A relativistic kinetic energy with a quartic potential in three dimensions

(a) A particle in three dimensions has H = √(p² + M²) + V with M = 2 and V = 4r⁴ (ħ = c = 1). Enclose its lowest energy E₀.
(b) Enclose its lowest energy E₀ with angular momentum ℓ = 2. The rest is as in (a).

Bounds are rounded outwards (lower ones down, upper ones up), and Kato's constant is rounded down. Gaps and percentages come from the rounded numbers as printed.

(a) As e^(−t|p|) preserves positivity, Barta's |p| ≥ (|p|φ)/φ holds for φ > 0. On the Poisson kernel b(b² + r²)^(−2), and on its integral over b, |p| acts as −∂/∂b. By Cauchy–Schwarz, √(p² + M²) ≥ k|p| + M√(1 − k²) for 0 ≤ k ≤ 1.

Kato's inequality has the constant 2/π > 5/8 here, so |p| ≥ (5/8)/r. With k = 3/5 and U = V + (3/5)((5/8)/r),
  r(U − 7/8) = 4r⁵ − 7r/8 + 3/8 = (r − 1/2)²(4r³ + 4r² + 5r/2 + 3/2) + r³/2 ≥ 0
so E₀ ≥ 7/8 + 8/5 = 99/40 > 2.47.

φ = (1/4 + r²)^(−1) gives |p| ≥ 1/(1/4 + r²). With k = 3/5 and U = V + (3/5)(1/(1/4 + r²)),
  (4r² + 1)(U − 36/25) = 16r⁶ + 4r⁴ − 144r²/25 + 24/25 = (r² − 3/10)²(16r² + 4) + (48/5)(r² − 1/4)² ≥ 0
so E₀ ≥ 36/25 + 8/5 = 76/25 = 3.04.

φ = (1 + r²)^(−2) gives |p| ≥ (3 − r²)/(1 + r²). With k = 4/5 and U = V + (4/5)((3 − r²)/(1 + r²)),
  (r² + 1)(U − 2) = 4r⁶ + 4r⁴ − 14r²/5 + 2/5 = 4r²(r² − 1/4)² + 6(r² − 61/240)² + 119/9600 ≥ 0
so E₀ ≥ 2 + 6/5 = 16/5 = 3.2.

Upper bound. The state ψ = e^(−a²r²/2) has ⟨H⟩ ≤ √(3a²/2 + 4) + 15/a⁴, by concavity of the root. That is least near a = 2.27, and a = 7/3 gives E₀ ≤ √438/6 + 1215/2401 < 4.00.

So 3.20 ≤ E₀ ≤ 4.00, a gap of 43% of the height above M + min V (1.87). Numerically (uncertified) E₀ ≈ 3.870. On the same scale the lower bounds 2.47, 3.04 and 3.20 miss it by 75%, 44% and 36%, and the upper by 7.0%.

(b) Writing ψ = r²Yf(r), with Y a spherical harmonic, makes f a radial function in 7 dimensions, on which |p| acts as it does there. On the Poisson kernel b(b² + r²)^(−4), and on its integral over b, |p| acts as −∂/∂b.

Kato's inequality has the constant 8/π > 5/2 here, so |p| ≥ (5/2)/r. With k = 12/13 and U = V + (12/13)((5/2)/r),
  r(U − 25/6) = 4r⁵ − 25r/6 + 30/13 = r(r − 2/3)²(4r² + 16r/3 + 16/3) + (128/27)(r − 353/512)² + 38963/718848 ≥ 0
so E₀ ≥ 25/6 + 10/13 = 385/78 > 4.93.

φ = (9/16 + r²)^(−3) gives |p| ≥ (9/2)/(9/16 + r²). With k = 12/13 and U = V + (12/13)((9/2)/(9/16 + r²)),
  (16r² + 9)(U − 39/8) = 64r⁶ + 36r⁴ − 78r² + 2349/104 = (r² − 1/2)²(64r² + 84) + 16(r² − 5/16)² + 5/208 ≥ 0
so E₀ ≥ 39/8 + 10/13 = 587/104 > 5.64.

φ = (1 + r²)^(−4) gives |p| ≥ (7 − r²)/(1 + r²). With k = 12/13 and U = V + (12/13)((7 − r²)/(1 + r²)),
  (r² + 1)(U − 199/40) = 4r⁶ + 4r⁴ − 3067r²/520 + 773/520 = 4r²(r² − 5/12)² + (22/3)(r² − 9/20)² + 7r²/936 + 1/650 ≥ 0
so E₀ ≥ 199/40 + 10/13 = 2987/520 > 5.74.

Upper bound. The state f = e^(−a²r²/2) has ⟨H⟩ ≤ √(7a²/2 + 4) + 63/a⁴, by concavity of the root. That is least near a = 2.71, and a = 8/3 gives E₀ ≤ 2√65/3 + 5103/4096 < 6.63.

So 5.74 ≤ E₀ ≤ 6.63, a gap of 20% of the height above M + min V (4.47). Numerically (uncertified) E₀ ≈ 6.468. On the same scale the lower bounds 4.93, 5.64 and 5.74 miss it by 34%, 19% and 16%, and the upper by 3.6%.